A lower bound on the ³P° energy of Re⁶⁷⁺, starting from three moments of the distance between electrons

In Re⁶⁷⁺, N = 8 electrons move around a fixed nucleus of charge Z = 75. In atomic units their nonrelativistic Hamiltonian is H = Σ h_i + Σ 1/r_ij, with h = −½∇² − Z/r and the second sum over the 28 pairs. We bound E, the lowest energy with total spin S = 1, orbital angular momentum L = 1 and odd parity, in the continuum and not just in a basis set. H conserves those and the z components of S and L, so we fix them all. States and levels of H always mean those of this sector. Working is shown rounded, but the final bounds have been verified in interval arithmetic from the exact integrals. Bounds on E are rounded outwards, and the windows between them come from the printed numbers. Some other working uses unrounded values, so its last digits may not match, and a number printed as zero may only be small.

Shells and pairs
The levels of h are −Z²/2n², which is −2812.5 for the K shell (1s) and −703.125 for the L shell (2s and 2p). Call everything orthogonal to them external, or X. There h ≥ −Z²/18 = −312.5. The lowest occupation of the shells is K²L⁶, with a one-electron energy of −(7/4)Z² = −9843.75. Its only ³P° term comes from the configuration 1s² 2s 2p⁵.

The mean of any function of r₁₂ in a pair state is a combination of the direct and exchange radial integrals F^k and G^k of its k-th Legendre component. For Z = 1 these are:
integral | r₁₂ | 1/r₁₂ | 1/r₁₂²
F⁰(1s,1s) | 35/16 | 5/8 | 2/3
F⁰(1s,2s) | 1007/162 | 17/81 | 0.09007
G⁰(1s,2s) | −896/19683 | 16/729 | 512/10935
F⁰(1s,2p) | 2549/486 | 59/243 | 0.08833
G¹(1s,2p) | −896/2187 | 112/2187 | 256/3645
F⁰(2s,2s) | 2167/256 | 77/512 | 4/105
F⁰(2s,2p) | 2001/256 | 83/512 | 17/420
G¹(2s,2p) | −837/256 | 45/512 | 3/56
F⁰(2p,2p) | 1815/256 | 93/512 | 11/210
F²(2p,2p) | −165/256 | 45/512 | 2/21

They scale as 1/Z, Z and Z². Here are the pair states at Z = 75, with the mean number of pairs that the ³P° term has in each.
pair | number | integrals | ⟨r₁₂⟩ | ⟨1/r₁₂⟩ | ⟨1/r₁₂²⟩
1s² ¹S | 1 | F⁰ | 0.02917 | 46.88 | 3750
1s2s ¹S | 1/2 | F⁰ + G⁰ | 0.08227 | 17.39 | 770.0
1s2s ³S | 3/2 | F⁰ − G⁰ | 0.08349 | 14.09 | 243.3
1s2p ¹P° | 5/2 | F⁰ + (1/3)G¹ | 0.06811 | 19.49 | 628.5
1s2p ³P° | 15/2 | F⁰ − (1/3)G¹ | 0.07175 | 16.93 | 365.2
2s² ¹S | 0 | F⁰ | 0.1129 | 11.28 | 214.3
2s2p ¹P° | 1 | F⁰ + (1/3)G¹ | 0.08969 | 14.36 | 328.1
2s2p ³P° | 4 | F⁰ − (1/3)G¹ | 0.1187 | 9.961 | 127.2
2p² ¹S | 2/3 | F⁰ + (2/5)F² | 0.09109 | 16.26 | 508.9
2p² ³P | 6 | F⁰ − (1/5)F² | 0.09625 | 12.30 | 187.5
2p² ¹D | 10/3 | F⁰ + (1/25)F² | 0.09419 | 13.89 | 316.1
The pairs 2s² ¹S and 2p² ¹S have the same symmetry. The element between them, −G¹(2s,2p)/√3, is 0.02517 for r₁₂ and −3.806 for 1/r₁₂.

The upper bound
Summed over the pairs, the repulsion is 46.88 + (1/2)·17.39 + (3/2)·14.09 + (5/2)·19.49 + (15/2)·16.93 + 14.36 + 4·9.961 + (2/3)·16.26 + 6·12.30 + (10/3)·13.89 = 437.6, so the hydrogenic state has the energy −9406.2. With Z − q in place of Z in its orbitals, it has −(7/4)(Z² − q²) + 5.834(Z − q). That is least at q = 1.67, and gives E ≤ −9411.0. Hydrogenic orbitals with the separate charges 74.6 for 1s, 73.1 for 2s and 71.7 for 2p, made orthogonal in order of n, give E ≤ −9414.0.

A first lower bound
Bazley's inequality says that 1/r₁₂ ≥ Π(Π r₁₂ Π)⁻¹Π for any projector Π on pair states. For each pair we may choose Π according to where the other electrons are, since that commutes with everything that acts on the pair. Take Π to project on the KK, KL or LL pair states, whichever makes the number of K electrons 2. The resulting Hamiltonian conserves the occupation of the shells. With two K electrons, each pair within the K and L shells keeps a repulsion of 1/⟨r₁₂⟩. The exception is 2s² ¹S with 2p² ¹S, whose 2 × 2 matrix has to be inverted. That gives them 9.442 and 11.70, with −2.609 between them. All other pairs keep nothing.

In K²L⁶ the repulsion kept is 34.29 + (1/2)·12.15 + (3/2)·11.98 + (5/2)·14.68 + (15/2)·13.94 + 11.15 + 4·8.421 + (2/3)·11.70 + 6·10.39 + (10/3)·10.62 = 349.9, which gives an energy of −9493.8. In K²L⁵X, the K and L electrons must have spin 1/2 or 3/2. Of such terms, 1s² 2s² 2p³ ⁴S° keeps the least repulsion, 34.29 + 12.15 + 3·11.98 + (3/2)·14.68 + (9/2)·13.94 + 9.442 + (3/2)·11.15 + (9/2)·8.421 + 3·10.39 = 262.3. In the same way, each other occupation that occurs in the sector has a floor under its energy.
occupation | one-electron energy ≥ | lowest term | repulsion kept | floor
K²L⁵X | −9453.1 | 1s² 2s² 2p³ ⁴S° | 262.3 | −9190.8
K²L⁴X² | −9062.5 | 1s² 2s² 2p² with 1s² 2p⁴ ³P | 195.0 | −8867.5
KL⁷ | −7734.4 | – | 0 | −7734.4
KL⁶X | −7343.8 | – | 0 | −7343.8
KL⁵X² | −6953.1 | – | 0 | −6953.1
L⁷X | −5234.4 | – | 0 | −5234.4
L⁶X² | −4843.8 | – | 0 | −4843.8
Of the remaining occupations that symmetry doesn't rule out, K²L³X³ has the lowest floor, −8533.9.
Every floor is higher, so E ≥ −9493.9.

Spending the spare energy
The other occupations have energy to spare, and we can trade it for more repulsion in the lowest one. Write V = 1/r₁₂, W = Π(Π r₁₂ Π)⁻¹Π and Q = 1 − Π. Bazley's inequality loses Δ = ΠVΠ − W. For any operator Y, expanding (1 − r₁₂Y)†V(1 − r₁₂Y) ≥ 0 gives V ≥ Y + Y† − Y†r₁₂Y. With Y = (1 − τ)W + τVΠ, that is V ≥ ΠVΠ − (1 − τ)²Δ + τ(QVΠ + ΠVQ). The last term takes the pair out of Π, and we remove it by completing a square with any κ > 0:
V ≥ ΠVΠ − (1 − τ)²Δ − τ²σ²/κ − κQ, where σ² = ΠV²Π − (ΠVΠ)².
The best τ is Δκ/(Δκ + σ²), which recovers τΔ. In return, a pair that is outside Π now attracts with strength κ. We use this only where the other electrons' shells are those of K²L⁶ less a pair in Π, with its own κ and τ for KK, KL and LL pairs, and keep Bazley's inequality elsewhere.

For example, 1s2p ³P° has Δ = 16.93 − 1/0.07175 = 2.99 and σ² = 365.2 − 16.93² = 78.6. For small κ a class of pairs recovers about κΔ²/σ². Q can be divided as well. Let a pair with both electrons external pay κ′ in place of κ. If σ′² is the share of σ² that comes from such states, then σ²/κ becomes (σ² − σ′²)/κ + σ′²/κ′. Finding σ′² takes further exact integrals, beyond the three moments. Summed over the pairs:
pairs | Δ | σ² | σ′² | Δ²/σ²
KK | 12.6 | 1553 | 1078 | 0.10
KL | 40.3 | 1512 | 561 | 1.1
LL | 34.8 | 1015 | 594 | 1.2

Each other occupation pays for every pair whose removal leaves the same shells as removing a pair from K²L⁶. Its spare energy, the height of its floor above −9493.8, has to cover both that payment and the gain in the bound.
occupation | spare energy | payment
K²L⁵X | 303.0 | 2κ_KL + 5κ_LL
K²L⁴X² | 626.3 | κ′_LL
KL⁷ | 1759 | 7κ_KK + 21κ_KL
KL⁶X | 2150 | κ_KK + 6κ_KL
KL⁵X² | 2541 | κ′_KL
L⁷X | 4259 | 7κ_KK
L⁶X² | 4650 | κ′_KK

The occupation with the least to spare for each payment is K²L⁵X. A unit of its spare energy buys at first 1.1/2 = 0.54 from KL pairs or 1.2/5 = 0.24 from LL pairs, if κ′ = κ. It pays nothing for KK pairs, so only the other occupations limit κ_KK. We optimize the prices in several forms, to two digits, and note which occupation has the least left over.
form | κ_KK | κ_KL | κ_LL | κ′_KK | κ′_KL | κ′_LL | least left over | gain
all equal | 37 | 37 | 37 | 37 | 37 | 37 | K²L⁵X | 42.3
only KK pairs | 250 | 0 | 0 | 250 | 0 | 0 | KL⁷ | 8.4
only KK and KL pairs | 55 | 64 | 0 | 55 | 64 | 0 | KL⁷ | 29.3
only KK and LL pairs | 240 | 0 | 54 | 240 | 0 | 54 | K²L⁵X | 30.9
κ′ = κ in each class | 99 | 48 | 32 | 99 | 48 | 32 | K²L⁵X | 46.4
all free | 95 | 49 | 29 | 4500 | 2400 | 560 | K²L⁵X | 60.0

The proof
KK pairs: σ²/κ is 475/95 + 1078/4500 = 5.24, so take τ = 0.71 ≈ 12.6/(12.6 + 5.24). The loss is 0.29²·12.6 + 0.71²·5.24 = 3.70.
KL pairs: σ²/κ is 951/49 + 561/2400 = 19.6, so take τ = 0.67 ≈ 40.3/(40.3 + 19.6). The loss is 0.33²·40.3 + 0.67²·19.6 = 13.2.
LL pairs: σ²/κ is 421/29 + 594/560 = 15.6, so take τ = 0.69 ≈ 34.8/(34.8 + 15.6). The loss is 0.31²·34.8 + 0.69²·15.6 = 10.8.
So K²L⁶ keeps a repulsion of 437.6 − 27.7 = 409.9, for an energy of −9433.8. After paying, the lowest other floors are −9190.8 − 2·49 − 5·29 = −9433.8 for K²L⁵X, −7734.4 − 7·95 − 21·49 = −9428.4 for KL⁷ and −8867.5 − 560 = −9427.5 for K²L⁴X².

Result
−9433.9 ≤ E ≤ −9414.0. The window of 19.9 is 4.5% of the hydrogenic state's repulsion, where Bazley's inequality alone left 79.9.